Spectral gap of wires joined as a triangular prism

The wires are AC, BE, CF, DE, EF of length 1; AB, BC, DF of length 2; AD of length 3. The Hamiltonian is −d²/dx², with ψ continuous and outgoing slopes that add up to zero at each vertex, so λ₁ = 0. Bound the gap λ₂. Does deleting a wire raise it or lower it?

Bounds are rounded outwards (lower ones down, upper ones up). Percentages and ratios come from the printed bounds.

No single cut disconnects the graph, so rearrangement compares it with a ring of the same length 14: λ₂ ≥ π²/49 ≥ 0.201.

From above, take ψ linear on each wire, with A = −8, B = −6, C = −5, D = 11, E = 5, F = 5.

wire | ℓ | ∫ψ′² | ∫ψ | ∫ψ²
AB | 2 | 2 | −14 | 296/3
AC | 1 | 9 | −13/2 | 43
AD | 3 | 361/3 | 9/2 | 97
BC | 2 | 1/2 | −11 | 182/3
BE | 1 | 121 | −1/2 | 31/3
CF | 1 | 100 | 0 | 25/3
DE | 1 | 36 | 8 | 67
DF | 2 | 18 | 16 | 134
EF | 1 | 0 | 5 | 25
all | 14 | 2441/6 | 3/2 | 544

With its mean removed, λ₂ ≤ (2441/6)/(544 − (3/2)²/14) = 68348/91365 ≤ 0.7481.

On all such functions, ∫ψ′² − 0.72∫ψ² has the diagonal (0.3933, 0.8, 1.54, 0.3933, 2.28, 1.54) and the off-diagonals −1.12 for ℓ = 1, −0.74 for ℓ = 2 and −0.6933 for ℓ = 3. Of its pivots 0.393, −0.592, 12.0, 0.511, 1.34, 0.461, one is negative, so these functions' gap exceeds 0.72. The rest of a general ψ vanishes at the vertices, adds its energy without a cross term, and costs at least π²/9. By Cauchy–Schwarz, 1/λ₂ ≤ 1/0.72 + 9/π², so λ₂ ≥ 0.4346. Dividing the wires into equal elements, the same two arguments give:

length | nodes | lower | upper | width/upper | time
1 | 11 | 0.615 | 0.657 | 6.4% | 1 ms
1/2 | 25 | 0.6215 | 0.6315 | 1.6% | 1 ms
1/4 | 53 | 0.6228 | 0.6254 | 0.42% | 2 ms
1/8 | 109 | 0.62320 | 0.62383 | 0.10% | 7 ms

On a wire of length ℓ, a solution of energy k² is fixed by its end values, which allows an exact count. The number of levels below k² is Σ⌊kℓ/π⌋ plus the number of negative Gaussian pivots of the vertex matrix with diagonal Σ cot kℓ and off-diagonals −1/sin kℓ.

Here every kℓ is below π, so only the pivots count.

k | pivots, A to F | count
0.7895 | −0.041, 25.2, 6.50, 0.240, 1.70, 0.00044 | 1
0.78951 | −0.041, 25.1, 6.50, 0.239, 1.70, −0.00053 | 2

The count alone gives 0.623310 ≤ λ₂ ≤ 0.623327, and its lower bound is 3.1 times the first one.

Deleting a wire removes both a connection and some length. The same count is repeated for each wire.

deleted | trial ψ at its vertices | new λ₂ ≥ | new λ₂ ≤ | change of midpoint
AD | −8, 11 | 0.54003 | 0.54004 | −13%
BE | −6, 5 | 0.33640 | 0.33641 | −46%
CF | −5, 5 | 0.35566 | 0.35567 | −43%
DE | 11, 5 | 0.43317 | 0.43318 | −31%
DF | 11, 5 | 0.61685 | 0.61686 | −1.0%
AC | −8, −5 | 0.43130 | 0.43131 | −31%
AB | −8, −6 | 0.61317 | 0.61318 | −1.6%
BC | −6, −5 | 0.68920 | 0.68921 | +11%
EF | 5, 5 | 0.63158 | 0.63159 | +1.3%

Among these, the largest rise is 11%, for BC, and the largest fall is 46%, for BE.